Which of P, Q, G, T1 and T2 are needed: 8 electrons in 7 orbitals of serine with its C5–O7 bond stretched to 1.50 Å

Serine (C₃H₇NO₃, SMILES OCC(N)C(=O)O, with its heavy atoms numbered from the left), with its C5–O7 bond stretched from 1.33 to 1.50 Å. Bond lengths in Å: C5–O6 1.20; O7–H14 0.97. We keep 8 electrons in 7 atom-centred combinations of RHF/6-31G orbitals, and freeze the other 48. They are 1 = sp(O7→H14), 2 = s(H14), 3 = sp(C5→O7), 4 = sp(O7→C5), 5 = p(C5), 6 = p(O6), 7 = p(O7).

H = Σ h_pq E_pq + ½ Σ (pq|rs)(E_pq E_rs − δ_qr E_ps), where E_pq = a_p†a_q + b_p†b_q, and a and b annihilate up and down electrons. Our bounds are for this finite model, defined by these rounded integrals, with h_pq = h_qp, (pq|rs) = (qp|rs) = (rs|pq) and all others zero. Repulsion integrals under 3 were replaced by their mean field. All energies are in millihartree.
h11 = −4768, h22 = −2959, h33 = −3314, h44 = −4609, h55 = −2873, h66 = −2512, h77 = −4198, h12 = −427, h13 = −132, h14 = −267, h15 = 1, h23 = −44, h24 = −128, h25 = −1, h34 = −414, h35 = −3, h36 = −1, h37 = 1, h56 = −144, h57 = −61, h67 = −16
(11|11) = 1058, (11|22) = 544, (11|33) = 392, (11|44) = 809, (11|55) = 309, (11|66) = 218, (11|77) = 780, (22|22) = 788, (22|33) = 279, (22|44) = 414, (22|55) = 238, (22|66) = 205, (22|77) = 423, (33|33) = 763, (33|44) = 489, (33|55) = 615, (33|66) = 371, (33|77) = 391, (44|44) = 958, (44|55) = 370, (44|66) = 245, (44|77) = 751, (55|55) = 654, (55|66) = 372, (55|77) = 317, (66|66) = 816, (66|77) = 213, (77|77) = 778
(12|12) = 18, (13|13) = 4, (14|14) = 78, (17|17) = 81, (24|24) = 7, (27|27) = 7, (34|34) = 15, (35|35) = 59, (36|36) = 3, (37|37) = 4, (47|47) = 64, (56|56) = 5, (57|57) = 3
(11|12) = −5, (11|13) = 23, (11|14) = 23, (11|23) = −5, (11|24) = 17, (11|34) = −11, (11|56) = −4, (11|57) = −11, (11|67) = 8, (22|12) = 40, (22|13) = 14, (22|14) = 10, (22|23) = −13, (22|24) = −14, (33|13) = −8, (33|14) = 29, (33|23) = −13, (33|24) = 19, (33|34) = 24, (33|56) = −12, (44|12) = −24, (44|13) = 12, (44|14) = 36, (44|23) = −4, (44|24) = 36, (44|34) = 8, (44|56) = −6, (44|57) = −4, (44|67) = 7, (55|13) = −10, (55|14) = 18, (55|23) = −10, (55|24) = 13, (55|34) = 5, (55|56) = −7, (55|57) = −9, (66|13) = −3, (66|14) = 15, (66|23) = 3, (66|24) = 3, (66|34) = −17, (66|56) = −15, (66|57) = −6, (66|67) = 5, (77|12) = −15, (77|13) = 15, (77|14) = 7, (77|23) = −3, (77|24) = 23, (77|56) = −4, (77|57) = −8, (77|67) = 7
(12|14) = 5, (12|24) = −4, (12|34) = 3, (13|14) = −4, (14|34) = 8, (15|17) = −4, (17|27) = 5, (17|35) = 7, (17|37) = 6, (17|47) = 29, (27|35) = 3, (27|47) = 5, (34|57) = 4, (35|36) = −5, (35|37) = 7, (35|45) = 4, (35|47) = 14, (37|47) = 4, (45|47) = 3

We want the energy E of the lowest singlet to within 1. In which order should the standard conditions be added, and which make others redundant? The variational 2-RDM (two-electron reduced density matrix) lower bound, or bootstrap, is a semidefinite program. Its unknowns are the one- and two-body moments (expectation values), and it minimizes ⟨H⟩ under conditions that the true state meets. The moments that it finds, the minimizer, need not be those of any state. They can be taken real, and averaged over spin rotations. They obey the sum rules ⟨N⟩ = 8, ⟨E_pq N⟩ = 8⟨E_pq⟩ and ⟨S²⟩ = 0, with ⟨b_p†a_q S₊⟩ = 0 since S₊ = Σ a_p†b_p annihilates a singlet. The usual conditions are ⟨O†O⟩ ≥ 0 for every O that removes two electrons (the P condition), adds two (Q) or moves one (G), and each splits into a singlet and a triplet block by the spin of O. We start with G alone. We leave aside doublet T2, which is by far the largest block. At each step we try several further conditions, and keep the cheapest that meets the target, or else the cheapest that gains at least half as much as the best.

For orbital 1, say, α1 = a1†a1, β1 = b1†b1, α1′ = 1 − α1, n1 = E11, m1 = 2 − n1, q1 = n1 − 1, S1 is its spin, and z1 and s1 project on zero and single occupation. A configuration lists the number of electrons in each orbital. The upper bound comes from a trial state, here the lowest singlet eigenvector, at −19142.066. Its main configurations, with their weights rounded down, are 1111112 14.9%, 2011112 12.3%, 1102112 10.4%, 1111022 8.8%, 2011022 8.0%, 2002112 6.8%. Numbers are computed in floating point unless they are called proved. Proved bounds are rounded outwards. Unproved energies and gains can be off by 1 in their last digit, as we round them so that they add up. Working uses the printed numbers, an expectation value given without working uses the unrounded moments, and a 0 may be a small number rounded.

Step 1. G alone gives −19163.618, which leaves a gap of 21.552. We show a few of the moments, rounded, in units of 10⁻³. We mostly pick ones that differ a lot from the trial state's, or that a test below depends on.
moment | meaning | trial state | minimizer
m7 | holes in p(O7) | 107 | 156
s3 | sp(C5→O7) singly occupied | 539 | 555
z7 | p(O7) empty | 1 | −13
S5·S7 | spin correlation of p(C5) and p(O7) | −45 | −72
E17² | a pair from p(O7) to sp(O7→H14) | −7 | −66
E41² | a pair from sp(O7→H14) to sp(O7→C5) | −7 | −78
E53² | a pair from sp(C5→O7) to p(C5) | −5 | −82
Against the trial state, the minimizer changes the terms of H that move no electrons by −19.83. Among the others, it saves most on moving a pair from sp(O7→H14) to sp(O7→C5) (−5.57), then an electron from p(O7) to p(C5) (−5.32), then a pair from p(O7) to sp(O7→H14) (−4.79).

To find the numbered tests, we scan thousands of simple inequalities at the minimizer, and pick a few that it breaks, favouring short ones with a large estimated gain.

(1) This tests the amplitude for moving an electron from sp(C5→O7) to sp(O7→C5) with the P operators u = a3b3, v = a3b4 and w = a5b5.
⟨u†u⟩ = ⟨α3β3⟩ = 86
⟨v†v⟩ = ⟨α3β4⟩ = 280
⟨w†w⟩ = ⟨α5β5⟩ = 82
⟨u†v⟩ = ⟨b4†b3α3⟩ = 149
⟨u†w⟩ = ⟨a5†b5†b3a3⟩ = −41
⟨v†w⟩ = ⟨a5†b5†b4a3⟩ = −6
For O = 8u − 4v + 3w, ⟨O†O⟩ = 64(86) + 16(280) + 9(82) − 64(149) + 48(−41) − 24(−6) = −638, which is impossible. The trial state gives 911.

(2) This tests the amplitude for moving a pair from p(O7) to sp(O7→H14) with the Q operators u = a7†b7† and v = a1†b1†.
⟨u†u⟩ = ⟨α7′β7′⟩ = −13, which is already impossible
⟨v†v⟩ = ⟨α1′β1′⟩ = ⟨1 − α1 − β1 + α1β1⟩ = 1000 − 681 − 681 + 418 = 56
⟨u†v⟩ = ⟨a1†b1†b7a7⟩ = −33
For O = 3u + v, ⟨O†O⟩ = 9(−13) + 56 + 6(−33) = −259, which is impossible. The trial state gives 60.

Erdahl's T1 condition is ⟨O†O + OO†⟩ ≥ 0 for any sum O of products of three annihilators. The three-body terms cancel. T2 is like T1, but for products of a creator followed by two annihilators. Doublet or quartet limits O to that spin.
A condition's cost is its number of Lagrange multipliers: one for an equation or inequality, and r(r + 1)/2 for each spin block with r rows, which makes 3724 for P, Q and G. Its least eigenvalue is that of its matrix at the current minimizer, in the moments' units, with a row for each distinct product of operators. Its gain is the rise in the bound when we add it and solve again.
condition | cost | least eigenvalue | gain
singlet P | 406 | −66 | 5.458
triplet P | 231 | 2.4 | 0.000
singlet Q | 406 | −87 | 12.668
triplet Q | 231 | −3.4 | 2.347
doublet T1 | 6328 | −68 | 15.466
quartet T1 | 630 | −4.4 | 2.978
quartet T2 | 10878 | −35 | 17.524
We keep singlet Q, and the gap falls to 8.884.

Step 2. The unit is now 10⁻⁴.
moment | meaning | trial state | minimizer
q4q5 | excess electrons in sp(O7→C5) times excess electrons in p(C5) | −300 | −194
S3·S5 | spin correlation of sp(C5→O7) and p(C5) | 113 | 201
S4·S6 | spin correlation of sp(O7→C5) and p(O6) | 95 | 175
E57 | an electron from p(O7) to p(C5) | 3484 | 3645
E31E42 | electrons from sp(O7→H14) to sp(C5→O7) and from s(H14) to sp(O7→C5) | 78 | 246

(3) This tests the amplitude for moving an electron from sp(C5→O7) to sp(O7→C5) with the T2 operators u = a4†a5a6, v = a3†a5a6 and w = b3†b5a6, writing (u,v) for ⟨u†v + vu†⟩.
(u,u) = ⟨α4′α5α6 + α4α5′α6′⟩ = ⟨α4 − α4α5 − α4α6 + α5α6⟩ = 6388 − 2517 − 4317 + 577 = 131
(v,v) = ⟨α3′α5α6 + α3α5′α6′⟩ = ⟨α3 − α3α5 − α3α6 + α5α6⟩ = 3622 − 1365 − 2388 + 577 = 446
(w,w) = ⟨β3′β5α6 + β3β5′α6′⟩ = ⟨β3 − β3β5 − β3α6 + β5α6⟩ = 3622 − 1365 − 2502 + 3242 = 2997
(u,v) = ⟨a4†a3 − a4†a3α5 − a4†a3α6⟩ = 4633 − 1780 − 3123 = −270
(u,w) = ⟨a4†b5†b3a5⟩ = −47
(v,w) = ⟨a3†b5†b3a5⟩ = −134
For O = 19u + 11v + w, (O,O) = 361(131) + 121(446) + 2997 + 418(−270) + 38(−47) + 22(−134) = −13340, which is impossible. The trial state gives 4607.

(4) This tests the amplitude for moving an electron from sp(O7→H14) to sp(O7→C5) with the Q operators u = b3†b4†, v = b1†b2† and w = b1†b3†.
⟨u†u⟩ = ⟨β3′β4′⟩ = ⟨1 − β3 − β4 + β3β4⟩ = 10000 − 3622 − 6388 + 27 = 17
⟨v†v⟩ = ⟨β1′β2′⟩ = ⟨1 − β1 − β2 + β1β2⟩ = 10000 − 6798 − 3245 + 44 = 1
⟨w†w⟩ = ⟨β1′β3′⟩ = ⟨1 − β1 − β3 + β1β3⟩ = 10000 − 6798 − 3622 + 2490 = 2070
⟨u†v⟩ = ⟨b3†b4†b2b1⟩ = 9
⟨u†w⟩ = ⟨b4†b1 − b4†b1β3⟩ = 174 − (−42) = 216
⟨v†w⟩ = ⟨−b3†b2 + b3†b2β1⟩ = −(−171) + (−222) = −51
For O = 8u − 7v − w, ⟨O†O⟩ = 64(17) + 49(1) + 2070 − 112(9) − 16(216) + 14(−51) = −1971, which is impossible. The trial state gives 324.

condition | cost | least eigenvalue | gain
singlet P | 406 | −125 | 0.873
triplet P | 231 | 2.4 | 0.000
triplet Q | 231 | −21 | 1.444
doublet T1 | 6328 | −137 | 6.612
quartet T1 | 630 | −38 | 2.665
quartet T2 | 10878 | −121 | 6.974
We keep doublet T1, and the gap falls to 2.272.

Step 3.
moment | meaning | trial state | minimizer
q2 | excess electrons in s(H14) | −3542 | −3513
S1·S2 | spin correlation of sp(O7→H14) and s(H14) | −3774 | −3791
S1·S4 | spin correlation of sp(O7→H14) and sp(O7→C5) | 71 | 105
S2·S3 | spin correlation of s(H14) and sp(C5→O7) | 63 | 96
E57 | an electron from p(O7) to p(C5) | 3484 | 3509

(5) This tests the amplitude for moving an electron from sp(C5→O7) to sp(O7→C5) with the Q operators u = b1†b2†, v = b2†b3† and w = b2†b4†.
⟨u†u⟩ = ⟨β1′β2′⟩ = ⟨1 − β1 − β2 + β1β2⟩ = −1, which is already impossible
⟨v†v⟩ = ⟨β2′β3′⟩ = ⟨1 − β2 − β3 + β2β3⟩ = 4261
⟨w†w⟩ = ⟨β2′β4′⟩ = ⟨1 − β2 − β4 + β2β4⟩ = 2486
⟨u†v⟩ = ⟨b3†b1 − b3†b1β2⟩ = 79
⟨u†w⟩ = ⟨b4†b1 − b4†b1β2⟩ = −41
⟨v†w⟩ = ⟨−b4†b3 + b4†b3β2⟩ = −3173
For O = 11u − v − w, ⟨O†O⟩ = 121(−1) + 4261 + 2486 − 22(79) − 22(−41) + 2(−3173) = −556, which is impossible. The trial state gives 304.

(6) This tests the amplitude for moving an electron from s(H14) to sp(C5→O7) with the T2 operators u = b1†a1a2, v = b4†a3a4 and w = b4†a2a4.
(u,u) = ⟨α1β1′α2 + α1′β1α2′⟩ = ⟨β1 − α1β1 + α1α2 − β1α2⟩ = 6797 − 4267 + 40 − 2567 = 3
(v,v) = ⟨α3α4β4′ + α3′α4′β4⟩ = ⟨β4 + α3α4 − α3β4 − α4β4⟩ = 6367 + 19 − 2711 − 3655 = 20
(w,w) = ⟨α2α4β4′ + α2′α4′β4⟩ = ⟨β4 + α2α4 − α2β4 − α4β4⟩ = 6367 + 2097 − 2184 − 3655 = 2625
(u,v) = 0
(u,w) = ⟨a1†b4†b1a4⟩ = −70
(v,w) = ⟨a3†a2α4 − a3†a2β4⟩ = 51 − (−141) = 192
For O = 15u − 9v + w, (O,O) = 225(3) + 81(20) + 2625 − 270(0) + 30(−70) − 18(192) = −636, which is impossible. The trial state gives 1065.

condition | cost | least eigenvalue | gain
singlet P | 406 | −6.9 | 0.083
triplet P | 231 | 8.3 | 0.000
triplet Q | 231 | −6.9 | 0.382
quartet T1 | 630 | −7.2 | 0.306
quartet T2 | 10878 | −13 | 1.083
We keep quartet T2, and the gap falls to 1.189.

Step 4.
moment | meaning | trial state | minimizer
q3q5 | excess electrons in sp(C5→O7) times excess electrons in p(C5) | 305 | 279
S1·S5 | spin correlation of sp(O7→H14) and p(C5) | −9 | 2
S1·S6 | spin correlation of sp(O7→H14) and p(O6) | −13 | −27
E57 | an electron from p(O7) to p(C5) | 3484 | 3497
E43q6 | an electron from sp(C5→O7) to sp(O7→C5), times excess electrons in p(O6) | 3184 | 3204
Against the trial state, the minimizer changes the terms of H that move no electrons by −2.32. Among the others, it saves most on moving an electron from p(O7) to p(C5) (−0.31), then a pair from p(O7) to sp(O7→H14) (−0.16), then an electron from sp(O7→H14) to sp(O7→C5) (−0.15).

(7) This tests the amplitude for moving an electron from sp(C5→O7) to sp(O7→C5) with the T1 operators u = a3a5a6, v = a4a5a6 and w = a4a6a7.
(u,u) = ⟨α3α5α6 + α3′α5′α6′⟩ = ⟨1 − α3 − α5 − α6 + α3α5 + α3α6 + α5α6⟩ = 137
(v,v) = ⟨α4α5α6 + α4′α5′α6′⟩ = ⟨1 − α4 − α5 − α6 + α4α5 + α4α6 + α5α6⟩ = 397
(w,w) = ⟨α4α6α7 + α4′α6′α7′⟩ = ⟨α7′ + α4α6 − α4α7′ − α6α7′⟩ = 3869
(u,v) = ⟨−a4†a3 + a4†a3α5 + a4†a3α6⟩ = 232
(u,w) = ⟨−a3†a5†a7a4⟩ = −661
(v,w) = ⟨a5†a7 − a5†a7α4 − a5†a7α6⟩ = −1199
For O = 7u − 7v − w, (O,O) = 49(137) + 49(397) + 3869 − 98(232) − 14(−661) + 14(−1199) = −233, which is impossible. The trial state gives 96.

condition | cost | least eigenvalue | gain
singlet P | 406 | −0.31 | 0.000
triplet P | 231 | 3.0 | 0.000
triplet Q | 231 | −1.8 | 0.034
quartet T1 | 630 | −3.4 | 0.073
The last addition has cut the gain of singlet P from 0.083 to 0.000. We keep quartet T1, and the gap falls to 1.116.

In one more step we solve with 3 conditions, but the one that we would keep narrows the gap by only 1%. We stop without it.

The bound falls short of the target.

T2′ extends T2 by letting each of its two squares add its own single annihilators, on any of the same orbitals, to O.
We are left with singlet G, triplet G, singlet Q, doublet T1, quartet T2 and quartet T1, which cost 20692 and leave 1.116. For comparison, P, Q and G leave 5.967, and all nine blocks leave 1.099. Adding all of T2′ to those, at a cost of 74781, would leave 0.143.

For the conditions that we kept, the Lagrange multipliers write H as a constant plus terms with nonnegative expectation values (a sum-of-squares certificate, too long to print). Rounding them and the trial state, checking in exact arithmetic and rounding the result outwards proves −19143.182 ≤ E ≤ −19142.065.
Evaluating the certificate in the trial state shows where the remaining gap is, rounded so as to add up: 0.463 in singlet G, 0.017 in triplet G, 0.072 in singlet Q, 0.208 in doublet T1, 0.333 in quartet T2 and 0.023 in quartet T1.